An exciton in a polarizable monolayer in a magnetic field

The Rytova–Keldysh attraction with screening length r₀ = 0.5 is v = ∫₀^∞ e^(−t) dt/√(r² + 0.25t²). In excitonic units the relative motion in the continuum plane has H = −½∇² + V, with V = −v + 0.005r² for equal masses and zero pseudomomentum in a field B = 0.2. Enclose E, the second level with angular momentum m = 1.

Bounds are rounded outwards (lower ones down, upper ones up), and coefficients so as to lower each tangent and raise the parabola. Gaps and percentages come from the printed numbers.

On radial functions, with measure r dr, H = −½(d²/dr² + (1/r)d/dr) + 0.5/r² + V. Near 0, v ≈ 2 ln(0.5615/r) + 4r, and far out v ≈ 1/r − 0.25/r³. Since V ≥ −1/r, the Coulomb level with one node, n = 5/2, gives E ≥ −1²/(2·2.5²) = −2/25. V is convex in 1/r, so it lies above its tangent at r = 4.1, 0.2462 − 1.652/r. Hence E ≥ 0.2462 − 1.652²/(2·2.5²) ≥ 0.0278. V is concave in r², so it lies below the parabola −0.2556 + 0.007511r² that touches at r = 5.8. Its frequency is ω = √0.015022, so E ≤ −0.2556 + 4ω ≤ 0.2347.

Some values, each from the unrounded v:
r | r·v | V | tangent | parabola
0.1 | 0.379 | −3.79 | −16.3 | −0.256
0.5 | 0.755 | −1.51 | −3.06 | −0.254
1 | 0.881 | −0.876 | −1.41 | −0.248
2 | 0.955 | −0.457 | −0.580 | −0.226
4 | 0.986 | −0.167 | −0.167 | −0.135
5 | 0.991 | −0.0731 | −0.0842 | −0.0678
7 | 0.995 | 0.103 | 0.0102 | 0.112
10 | 0.998 | 0.400 | 0.0810 | 0.496
20 | 0.999 | 1.95 | 0.164 | 2.75

Temple's E ≥ ⟨H⟩ − variance/(ρ − ⟨H⟩) needs a floor ρ under all but two levels of m = 1. The tangent at r = 5.2, with n = 7/2, gives 0.4025 − 2.382²/(2·3.5²) ≥ 0.1709. Counting nodes in a staircase below V gives ρ = 0.365.

Lehmann's and Ritz's bounds from r (1 + αr)exp(−αr), with a geometric sequence of α chosen afresh in each row. The moments (uncertified) are Ritz's, and the variance is that of the mixture with the highest Temple bound. Gaps are relative to the last ⟨v⟩.
functions | first α | ratio | ⟨r⟩ | ⟨v⟩ | variance | lower | upper | gap/⟨v⟩ | seconds, given the α
2 | 0.75 | 1.2 | 5.21 | 0.285 | 0.0055 | 0.125 | 0.152 | 0.096 | 0.02
3 | 0.54 | 1.2 | 5.22 | 0.273 | 0.0040 | 0.132 | 0.147 | 0.054 | 0.02
4 | 0.9 | 1.2 | 5.09 | 0.278 | 0.0011 | 0.1386 | 0.1434 | 0.017 | 0.02
6 | 0.6 | 1.2 | 4.96 | 0.281 | 2.8e-4 | 0.1400 | 0.1411 | 0.0039 | 0.03
9 | 0.5 | 1.2 | 4.97 | 0.280 | 4.3e-5 | 0.140782 | 0.140859 | 2.8e-4 | 0.04
13 | 0.7 | 1.2 | 4.97 | 0.280 | 2.1e-6 | 0.1408441 | 0.1408528 | 3.1e-5 | 0.05
18 | 0.4 | 1.2 | 4.97 | 0.280 | 3.3e-7 | 0.1408503 | 0.1408517 | 5.0e-6 | 0.07

So 0.1408503 ≤ E ≤ 0.1408517. Half of the variance comes from r < 6.4 with two functions, and from r < 6.4 with 18. Relative to ⟨v⟩, the earlier lower bounds fall short of the best upper one by 79% (Coulomb) and 40% (tangent).

Varying r₀:
r₀ | tangent | parabola | lower | upper
0.175 | 0.0253 | 0.2336 | 0.12646 | 0.12649
0.35 | 0.0267 | 0.2341 | 0.13423 | 0.13425
0.5 | 0.0278 | 0.2347 | 0.14085 | 0.14086
0.7 | 0.031 | 0.2358 | 0.14909 | 0.14911
1.4 | 0.0434 | 0.241 | 0.17290 | 0.17292